The dipole moment μ_z of VC from density matrices under an energy cap

VC has a bond of 1.58 Å, with z pointing from V to C. Ĥ is the Coulomb Hamiltonian of 7 electrons (22 more are frozen) in 9 orbitals: 8σ² 3π⁴ 1δ¹ of Hartree–Fock (ROHF) in def2-TZVP, and the 5 virtual combinations closest to the MINAO space. Its rounded integrals define a finite-basis problem, not the continuum one. Energies are in mEh, with totals counted from E(ROHF) = −980.467 Eh. The spin-averaged Fock levels are 8σ −306 (67% on V), 3π −274 (64% on C), 1δ −65/248, 9σ 42 (83% on V), 4π 295 (64% on V) and 10σ 331 (72% on C). Percentages are uncertified weights of orbitals on atoms and, below, of vectors in excitations i → a of the ROHF determinant (only the largest are listed).

ψ is the lowest of 1536 ²A₁ states (in C₂v), and A is the dipole moment μ_z, Σqz over all charges q, about the centre of nuclear charge (in D). Operators are projected on these states. Enclose ⟨A⟩ in ψ by semidefinite programs over the 498 elements of the spin-averaged one- and two-electron density matrices, given the electron number N, the spin S and an upper bound U on the energy. Only the mean of S² is imposed, which is weaker than working in the state of largest S_z. Bounds are rounded outwards. Widths are taken from the printed bounds; other table entries, intermediate steps and diagnostics use unrounded values.

The one-electron matrix of A has the rounded eigenvalues −7.04, −5.69 (×2), 0.81, 1.54 (×2), 1.57, 1.58, 3.47, and the frozen electrons add 7.20. Filling the unrounded ones from either end with 4 up spins and 3 down spins gives A₋ = −28.9 ≤ A ≤ A₊ = 22. Shell by shell, ROHF gives 7.195 (frozen electrons) − 2×1.430 (8σ) − 4×3.395 (3π) + 1.585 (1δ) ≈ −7.66. Every state has ⟨O†O⟩ ≥ 0 for O ~ aa (D), a†a† (Q) and a†a (G), and ⟨O†O + OO†⟩ ≥ 0 for aaa (T1) and a†aa (T2). For O ~ a†a that keep its spin and spatial symmetry, the eigenstate ψ also obeys 8 Brillouin equations ⟨[Ĥ, O]⟩ = 0 (B) and, being the lowest, stability, ⟨[O†, [Ĥ, O]]⟩ ≥ 0 (St). So ⟨A⟩ lies between the extremes of A over all density matrices that pass these tests and have ⟨Ĥ⟩ ≤ U; no gap is needed. With U = −160.25, from full CI, verified dual solutions give these intervals, whose widths are in units of 0.143, the distance from ROHF's −7.659 to the uncertified true −7.516:
conditions | largest block | seconds | energy ≥ | ⟨A⟩ | width
D and occupations ≤ 2 | 17 | 0.56 | −2114 | [−21.1, 13.6] | 240
DQ | 17 | 0.66 | −1693 | [−16.5, 10.3] | 190
DQG | 25 | 2.0 | −192 | [−10.0, −3.8] | 43
DQG + B | 25 | 1.9 | −192 | [−8.3, −4.7] | 25
DQG + T1 + T2 | 196 | 62 | −172 | [−9.1, −5.6] | 24
DQG + T1 + T2 + B | 196 | 57 | −172 | [−7.9, −6.3] | 11

B removes 42% of the DQG width. It cannot raise the energy bound, since the relaxed set is closed under orbital rotations. T1 and T2 take the distance from that bound to U from 31.75 to 11.75, for which a square-root law predicts a width of 6.2×√(11.75/31.75) ≈ 3.8; it is 3.5. Keeping occupations between 0 and 2, DQG + B gives [−8.8, −1.7] without D, [−8.3, −4.5] without Q and [−14.0, 9.2] without G.

On states of this N and S, with the squares O†O sorted by O's spin, the DQG certificates read, with rounded multipliers, A + 10.0 ⪰ 0.0427(U − Ĥ) + squares, whose mean in ψ includes 76% from singlet G, 8.9% from singlet D and 6.3% from triplet D; and −3.8 − A ⪰ 0.0642(U − Ĥ) + squares, whose mean in ψ includes 60% from singlet G, 18% from singlet D and 13% from triplet D. DQG's extreme one-electron density matrices (uncertified) differ most in:
element | of A | at the minimum | in ψ | at the maximum
9σ | 2 | 0.051 | 0.049 | 0.450
8σ–10σ | 3.89 | −0.395 | −0.235 | −0.090
1δ (one orbital) | 1.58 | 0.856 | 1.000 | 0.598
8σ–9σ | 0.48 | −0.149 | −0.178 | −0.333
The minimum has |⟨[Ĥ, O]⟩| = 330 for the rotation of 8σ into 10σ, and a violated doublet T2 condition, led by a†(1δ) a(4π) a(3π). The maximum has |⟨[Ĥ, O]⟩| = 220 for the rotation of 8σ into 10σ, and a violated doublet T2 condition, led by a†(4π) a(4π) a(3π).

Looser caps give these intervals, beside the extremes over genuine states under the same cap:
cap U | all ²A₁ states (uncertified) | DQG | DQG + B | DQG + B + St
none | – | [−28.9, 22.0] | [−27.6, 20.2] | [−14.0, 12.5]
0 (ROHF) | [−13.5, 1.5] | [−13.8, 2.7] | [−10.2, 0.1] | [−10.1, 0.1]
−136.3 (CISD) | [−9.8, −5.0] | [−10.8, −2.4] | [−8.6, −3.5] | [−8.6, −3.5]
−160.25 (full CI) | [−7.550, −7.483] | [−10.0, −3.8] | [−8.3, −4.7] | [−8.3, −4.7]

Under the ROHF cap, DQG + B gives a narrower interval than perfect knowledge of which density matrices belong to states would. With no cap, B and St leave 52% of DQG's interval, and B alone 94%. Every interval contains the ROHF value, −7.66, so the direction of the correlation shift is not decided. ⟨A⟩ is negative, as DQG is the first to prove, so that the C end is the negative one.